Casimir inequalities for the spin-½ Heisenberg chain of linked pentagons

Each cell n ∈ ℤ has spins aₙ, bₙ, cₙ, dₙ and fₙ of length ½ (ħ = 1), and

H = Σₙ [2 (aₙ·bₙ + bₙ·dₙ + dₙ·fₙ + aₙ·cₙ + cₙ·fₙ) + fₙ·aₙ₊₁].

Bound the ground-state energy per cell, e, in exact rationals by adding angular momenta.

Bounds and percentage ranges are rounded outwards (lower ends down, upper ends up), but a fraction's decimal after ≈ is rounded to the nearest. The gap and percentages come from the printed bounds.

Averaged over n, let x = ⟨aₙ·bₙ + dₙ·fₙ⟩/2, y = ⟨bₙ·dₙ⟩, z = ⟨aₙ·cₙ + cₙ·fₙ⟩/2 and u = ⟨fₙ·aₙ₊₁⟩, so that e = 4x + 2y + 4z + u. A block here is two groups of spins, with one coupling inside each and one between them. The pairs in a group of total length A add up to [A(A + 1) − Σs(s + 1)]/2, and groups of lengths A ≥ B have a scalar product in [−B(A + 1), AB]. A block's lowest level, averaged over its images under the lattice's symmetries, is a linear inequality on the means, and a linear program combines these.

Single bonds give x ≥ −3/4, y ≥ −3/4, z ≥ −3/4 and u ≥ −3/4, so e ≥ −3 − 3/2 − 3 − 3/4 = −33/4 = −8.25.

Blocks of three spins:
- b₁·(a₁ + d₁) ≥ −½×(1 + 1), so x + y ≥ −1 (the last optimum had −3/2).
- a₁·(b₁ + c₁) ≥ −½×(1 + 1), so x + z ≥ −1 (was −3/2).
- c₁·(a₁ + f₁) ≥ −½×(1 + 1), so z ≥ −1/2 (was −3/4).
- f₁·(c₁ + a₂) ≥ −½×(1 + 1), so z + u ≥ −1 (was −3/2).
Then e = 2(x + y) + 2(x + z) + z + (z + u) ≥ −2 − 2 − 1/2 − 1 = −11/2 = −5.5. An optimal point is x = −1/2, y = −1/2, z = −1/2, u = −1/2.

Blocks of four spins:
- f₁·(c₁ + d₁ + a₂) ≥ −½×(3/2 + 1), so x + z + u ≥ −5/4 (was −3/2).
Then e = 2(x + y) + (x + z) + (x + z + u) + 2z ≥ −2 − 1 − 5/4 − 1 = −21/4 = −5.25. An optimal point is x = −1/2, y = −1/2, z = −1/2, u = −1/4. Such blocks of five or six gain nothing in x, y, z and u alone.

Bring in the uncoupled p = ⟨bₙ·cₙ + cₙ·dₙ⟩/2 and q = ⟨aₙ·dₙ + bₙ·fₙ⟩/2, which must cancel in the end:
- With a₁ + c₁ + d₁ of length ½ or 3/2, 3 b₁·(a₁ + c₁ + d₁) + a₁·c₁ + a₁·d₁ + c₁·d₁ is at least −9/4 − 3/4 = −3 or −15/4 + 3/4 = −3, so 3x + 3y + z + 4p + q ≥ −3.
- With b₁ + c₁ + d₁ of length ½ or 3/2, (a₁ + f₁)·(b₁ + c₁ + d₁) + b₁·c₁ + b₁·d₁ + c₁·d₁ is at least −1 − 3/4 = −7/4 or −5/2 + 3/4 = −7/4, so 2x + y + 2z + 2p + 2q ≥ −7/4.
- (a₁ + b₁ + d₁)² ≥ 3/4 (spin ½ or more) puts its three pairs' sum at or above (3/4 − 3×3/4)/2, so x + y + q ≥ −3/4.
- (a₁ + b₁ + c₁)² ≥ 3/4 (spin ½ or more) puts its three pairs' sum at or above (3/4 − 3×3/4)/2, so x + z + p ≥ −3/4.
- With a₁ + c₁ of length 0 or 1, −2 d₁·(a₁ + c₁) + a₁·c₁ is at least 0 − 3/4 = −3/4 or −1 + 1/4 = −3/4, so z − 2p − 2q ≥ −3/4.
Then e = (1/6)(3x + 3y + z + 4p + q) + (2/3)(2x + y + 2z + 2p + 2q) + (5/6)(x + y + q) + (x + z + u) + (1/3)(x + z + p) + (7/6)(z − 2p − 2q) ≥ −1/2 − 7/6 − 5/8 − 5/4 − 1/4 − 7/8 = −14/3 ≈ −4.6667. An optimal point is x = −1/3, y = −7/12, z = −5/12, u = −1/2, p = 0, q = 1/6.

Bring in the uncoupled r = ⟨aₙ·fₙ⟩, which must cancel in the end:
- (a₁ + b₁ + c₁ + d₁ + f₁)² ≥ 3/4 (spin ½ or more) puts its ten pairs' sum at or above (3/4 − 5×3/4)/2, so 2x + y + 2z + 2p + 2q + r ≥ −3/2.
- With a₁ + b₁ of length 0 or 1, −2 f₁·(a₁ + b₁) + a₁·b₁ is at least 0 − 3/4 = −3/4 or −1 + 1/4 = −3/4, so x − 2q − 2r ≥ −3/4.
Then e = (2x + y + 2z + 2p + 2q + r) + (x + y + q) + (1/2)(x + z + u) + (1/2)(x − 2q − 2r) + (1/2)(z + u) + (z − 2p − 2q) ≥ −3/2 − 3/4 − 5/8 − 3/8 − 1/2 − 3/4 = −9/2 = −4.5. An optimal point is x = −1/4, y = −11/16, z = −3/8, u = −5/8, p = 0, q = 3/16, r = 1/16.

All two-group blocks of up to six among seven consecutive spins (ordered a₁, b₁, c₁, d₁, f₁, a₂, …), with 18 unknowns, give e ≥ −177/40 = −4.425 from 8 inequalities, a separate certificate that is not printed. The uncoupled p, q and r were picked with hindsight, by trying subsets of the means in this program's certificate.

From above, take products of blocks in which two groups at full length are coupled to their least total spin. The projection theorem gives the moments, and a bond between blocks has their product. Periods of 1 and 2 cells were searched.
- Single spins, repeated every cell: point a₁, d₁ up and b₁, c₁, f₁ down. Then x = −1/4, y = −1/4, z = (−1/4 + 1/4)/2 = 0 and u = −1/4, so e ≤ −7/4 = −1.75.
- Pairs, repeated every two cells: couple a₁ with c₁ to a singlet, so that ⟨a₁·c₁⟩ = −3/4; likewise b₁ with d₁; likewise f₁ with a₂; likewise b₂ with d₂; likewise c₂ with f₂. Then x = 0, y = −3/4, z = (−2×3/4 + 2×0)/4 = −3/8 and u = (−3/4 + 0)/2 = −3/8, so e ≤ −27/8 = −3.375.
- Up to five spins, repeated every two cells: couple a₁ + f₁ (spin 1) with c₁ to total spin ½, pointing up, so that, for example, ⟨a₁·c₁⟩ = −1/2, ⟨aᶻ₁⟩ = 1/3 and ⟨cᶻ₁⟩ = −1/6; likewise a₂ + f₂ with c₂, pointing down; couple b₁ with d₁ to a singlet, so that ⟨b₁·d₁⟩ = −3/4; likewise b₂ with d₂. Then x = 0, y = −3/4, z = −1/2 and u = −1/9, so e ≤ −65/18 ≈ −3.6111.

Numerically, locally translation-invariant density matrices on 11 spins certify e ≥ −4.064 (1 s for the best cluster tried), and a matrix-product state of bond dimension 32 certifies e ≤ −4.023 (1 s). The gap between the rational bounds −177/40 (from all two-group blocks) and −65/18 is 0.814, about 20% of |e| ≈ 4.023. By the numerical bounds, the rational lower bound's own error is 44 to 50% of that gap.

The matrix-product state has x = −0.1528, y = −0.6668, z = −0.4338, u = −0.3435, p = −0.0106, q = 0.1123 and r = 0.1502 (uncertified). Its excess over −9/2 is the sum of each inequality's slack times its multiplier:

inequality | slack | multiplier | product
2x + y + 2z + 2p + 2q + r ≥ −3/2 | 0.0136 | 1 | 0.0136
x + y + q ≥ −3/4 | 0.0427 | 1 | 0.0427
x + z + u ≥ −5/4 | 0.3199 | 1/2 | 0.1600
x − 2q − 2r ≥ −3/4 | 0.0722 | 1/2 | 0.0361
z + u ≥ −1 | 0.2227 | 1/2 | 0.1114
z − 2p − 2q ≥ −3/4 | 0.1128 | 1 | 0.1128

These products, from the rounded means, add up to 0.4766.

With coupling J on the u bonds, e = 4x + 2y + 4z + Ju. Leaving out the uncoupled pairs, the inequalities above give:

J | optimal x, y, z, u | e ≥
0 to 2 | −1/2, −1/2, −1/2, −1/4 | −5 − (1/4)J
2 to 4 | −1/4, −3/4, −1/2, −1/2 | −9/2 − (1/2)J
4 to 8 | −1/4, −3/4, −1/4, −3/4 | −7/2 − (3/4)J